Squares of differential operators for a position-dependent mass

(a) On the line, with p = −i d/dx, let H = (1/2)px²p + p² + 3x⁴ + 6x². Enclose E₀, the infimum of ⟨H⟩.
(b) As in (a), with H = 4px²p + p² + 3x⁴ + 6x².

Bounds are rounded outwards (lower ones down, upper ones up). Gaps and percentages come from the rounded numbers as printed.

(a) H is real, so take ψ real. Products are reduced by parts: ∫fψψ′ = −½∫f′ψ².

The squares
  3‖x²ψ − (2/9)ψ‖² = ⟨3x⁴ − (4/3)x² + 4/27⟩
  (1/2)‖xψ′‖² = ⟨(1/2)px²p⟩
  ‖ψ′ + (8/3)xψ‖² = ⟨p² + (64/9)x² − 8/3⟩
  (2/9)‖xψ‖² = ⟨(2/9)x²⟩
add up to ⟨H − 68/27⟩, so E₀ ≥ 68/27 > 2.518.

Mixing xψ′ into the squares does better:
  3‖x²ψ + (1/3)xψ′‖² = ⟨(1/3)px²p + 3x⁴ − 3x²⟩
  (1/6)‖xψ′ + (3/5)ψ‖² = ⟨(1/6)px²p − 1/25⟩
  ‖ψ′ + 3xψ‖² = ⟨p² + 9x² − 3⟩
These add up to ⟨H − 76/25⟩, so E₀ ≥ 76/25 = 3.04.

The state e^(−3x²/2) has ⟨px²p⟩ = 3/4, ⟨p²⟩ = 3/2, ⟨x⁴⟩ = 1/12 and ⟨x²⟩ = 1/6, so E₀ ≤ 3/8 + 3/2 + 1/4 + 1 = 25/8 = 3.125.

So 3.040 ≤ E₀ ≤ 3.125, a gap of 3.0% of the height above the least value of H's Weyl symbol (2.87). Numerically (uncertified) E₀ ≈ 3.1238. On the same scale the lower bounds 2.518 and 3.040 miss it by 21% and 2.9%, and the upper by 0.042%.

(b) The squares
  3‖x²ψ − (2/9)ψ‖² = ⟨3x⁴ − (4/3)x² + 4/27⟩
  4‖xψ′‖² = ⟨4px²p⟩
  ‖ψ′ + (8/3)xψ‖² = ⟨p² + (64/9)x² − 8/3⟩
  (2/9)‖xψ‖² = ⟨(2/9)x²⟩
add up to ⟨H − 68/27⟩, so E₀ ≥ 68/27 > 2.51.

Mixing xψ′ into the squares does better:
  3‖x²ψ + (10/9)xψ′ + (7/18)ψ‖² = ⟨(100/27)px²p + 3x⁴ − (23/3)x² − 91/108⟩
  (8/27)‖xψ′ + (11/16)ψ‖² = ⟨(8/27)px²p − 55/864⟩
  ‖ψ′ + (11/3)xψ‖² = ⟨p² + (121/9)x² − 11/3⟩
  (2/9)‖xψ‖² = ⟨(2/9)x²⟩
These add up to ⟨H − 439/96⟩, so E₀ ≥ 439/96 > 4.57.

The state e^(−3x²/2) has ⟨px²p⟩ = 3/4, ⟨p²⟩ = 3/2, ⟨x⁴⟩ = 1/12 and ⟨x²⟩ = 1/6, so E₀ ≤ 3 + 3/2 + 1/4 + 1 = 23/4 = 5.75.

So 4.57 ≤ E₀ ≤ 5.75, a gap of 35% of the height above the least value of H's Weyl symbol (3.42). Numerically (uncertified) E₀ ≈ 5.418. On the same scale the lower bounds 2.51 and 4.57 miss it by 85% and 25%, and the upper by 9.7%.